Is there a gap in a dipole-conserving chain of thin-torus type?

Each site of an infinite chain has the states |0⟩, |1⟩, and H = Σhᵢ, where hᵢ acts on 4 consecutive sites as P₁ + P₂, with orthogonal projectors on
P₁: 3|0110⟩ − 2|1001⟩
P₂: the span of |0111⟩, |1110⟩, |1111⟩
Bound Δ, the infimum of the positive spectrum over all finite defects and domain walls between zero-energy states.

All bounds are rounded outwards (lower ones down, upper ones up). The percentage width comes from the printed bounds, as does the factor after “at least”, which is rounded down.

The moves conserve the count N(1). Up to period 3, the repeating patterns on which no term acts are 0 and 01.

Upper bounds. H maps a finite defect in such patterns only to other shapes and positions of it, and any positive level among these is at least Δ (z is the Bloch phase per step, tried at ±1). A search of hundreds of defects for low levels gave these examples:
- …000 111 000… cannot move. On it H = 2.
- …000 11 000… and …000 1001 000… form a closed class, which stays in place. On it 13H = [[9,−6], [−6,4]]. Here there is 1 zero mode, and the next level is 1.
- …0101 10 0101… only hops, in steps of 2. On it 13H = 13 − 6z − 6z⁻¹. At z = 1 this is 1/13.

On 5 sites, h₁+h₂ splits the strings on which it acts into connected classes:
00110 01001 (and 3 more with this spectrum): [[9,−6], [−6,4]]/13, eigenvalues 0, 1
00111 (and 3 more with this spectrum): 1
01110 (and 3 more with this spectrum): 2

On 7 sites, h₁+h₂+h₃+h₄ has these classes:
0000110 0001001 (and 5 more with this spectrum): [[9,−6], [−6,4]]/13, eigenvalues 0, 1
0000111 (and 7 more with this spectrum): 1
0001110 (and 16 more with this spectrum): 2
0010110 0011001 0100101 (and 7 more with this spectrum): [[9,−6,0], [−6,13,−6], [0,−6,4]]/13, eigenvalues 0, 7/13, 19/13
0011011 0100111 (and 3 more with this spectrum): [[9,−6], [−6,17]]/13, characteristic polynomial 13x² − 26x + 9, eigenvalues (13 − 2√13)/13, (13 + 2√13)/13
0011110 (and 7 more with this spectrum): 3
0110001 1000110 1001001: [[9,0,−6], [0,9,−6], [−6,−6,8]]/13, eigenvalues 0, 9/13, 17/13
0110110 0111001 1001110: [[18,−6,−6], [−6,30,0], [−6,0,30]]/13, characteristic polynomial (13x − 30)(13x² − 48x + 36), eigenvalues (24 − 6√3)/13, 30/13, (24 + 6√3)/13
0110111 1001111 (and 1 more with this spectrum): [[22,−6], [−6,30]]/13, characteristic polynomial 13x² − 52x + 48, eigenvalues (26 − 2√13)/13, (26 + 2√13)/13
0111110 (and 3 more with this spectrum): 4

A short certificate, checked exactly, is M = (1/2){h₁,h₂} + (1/2){h₂,h₃} + (1/2){h₁,h₃} + (1/2){h₂,h₄} + {h₁,h₄} + ΣᵢΣ_P aᵢ(P) Pᵢ ≥ 0, where h = ΣP:
projector | a₁, a₂, a₃, a₄ | 1 − Σa
P₁ | 4/13, 9/52, 9/52, 4/13 | 1/26
P₂ | 1/2, −1/2, −1/2, 19/13 | 1/26
The anticommutators have total weight 1 at each distance up to 3, as in H², and farther terms commute and have products ≥ 0. So the translates of M add up to at most H² − (1/26)H, and Δ ≥ 1/26. On the tightest classes of connected states on which a term acts, M is
0000110 0001001 (and 1 more with this spectrum): [[36,−24], [−24,16]]/169, eigenvalues 0, 4/13
0000111 (and 3 more with this spectrum): 19/13
0001100 0010010 (and 3 more with this spectrum): [[81,−54], [−54,36]]/676, eigenvalues 0, 9/52
0001110 (and 5 more with this spectrum): 25/26
0010110 0011001 0100101 (and 7 more with this spectrum): [[144,−204,72], [−204,289,−102], [72,−102,36]]/676, eigenvalues 0 (×2), 469/676
0011011 0100111 (and 1 more with this spectrum): [[81,−210], [−210,1232]]/676, characteristic polynomial 8788x² − 17069x + 1071, eigenvalues 0.0649, 1.88
0011100 (and 3 more with this spectrum): 0
0110001 1000110 1001001: [[36,36,−48], [36,36,−48], [−48,−48,64]]/169, eigenvalues 0 (×2), 136/169
0110110 0111001 1001110: [[468,−390,−390], [−390,682,72], [−390,72,669]]/338, eigenvalues 0.115, 1.79, 3.48
0110111 1001111: [[1034,−438], [−438,669]]/338, eigenvalues 29/26, 51/13
0111000 (and 5 more with this spectrum): 1
1101100 1110010 (and 1 more with this spectrum): [[81,−210], [−210,582]]/676, characteristic polynomial 1352x² − 1326x + 9, eigenvalues 0.00683, 0.974
1110000 (and 3 more with this spectrum): 1/2
1110110 1111001: [[709,−438], [−438,682]]/338, characteristic polynomial 338x² − 1391x + 863, eigenvalues 0.761, 3.35

Lower bounds. Let εₘ be the least nonzero level of m consecutive terms with open ends. Terms more than 3 apart commute, so their products are ≥ 0, and ‖h‖ ≤ 1. Squaring the block and adding its translates, as Knabe did, then gives Δ ≥ (mεₘ − 3²)/(m − 3), which no length below makes positive. More flexibly, a semidefinite program makes Σᵢⱼhᵢhⱼ/(m − |i − j|) − γΣhᵢ/m + Y⊗1 − 1⊗Y ≥ 0 on the block, where Y acts on the excited states of m − 1 terms, within each class of strings that they connect. Over all translates Y cancels and only distant products are missing, so H² ≥ γH and Δ ≥ γ.
m | largest matrix | εₘ ≥ | in the class of | unknowns in Y | γ | seconds
4 | 3 | 0.4452 | 0011011 | 36 | 0.0769230 | 0.2
5 | 6 | 0.2783 | 01101011 | – | not run | 0.05
6 | 6 | 0.2783 | 001101011 | – | not run | 0.1
7 | 10 | 0.2065 | 0110101011 | – | not run | 0.2
8 | 10 | 0.2065 | 00110101011 | – | not run | 0.2
9 | 20 | 0.1683 | 011010101011 | – | not run | 0.4

What mattered at m = 4. Each version of that inequality is limited by a worst block state (uncertified), whose products at distance 0, 1, … add up to about the best γ, in units of its energy. With Y = 0 it has 50, ≈0, ≈0, 50% of its energy on successive terms, whereas Y forces equal shares.
version | % of its energy in the leading parts of h | products by distance | γ
Y = 0 | P₁: 100 | 1.000, ≈0, ≈0, −1.231 | none
full | P₁: 100 | 1.0000, ≈0, −0.9231, ≈0 | 0.0769230

So 0.0769230 ≤ Δ ≤ 1/13, a width of under 0.001% of the upper bound. The level ε₉ exceeds Δ by a factor of at least 2.1.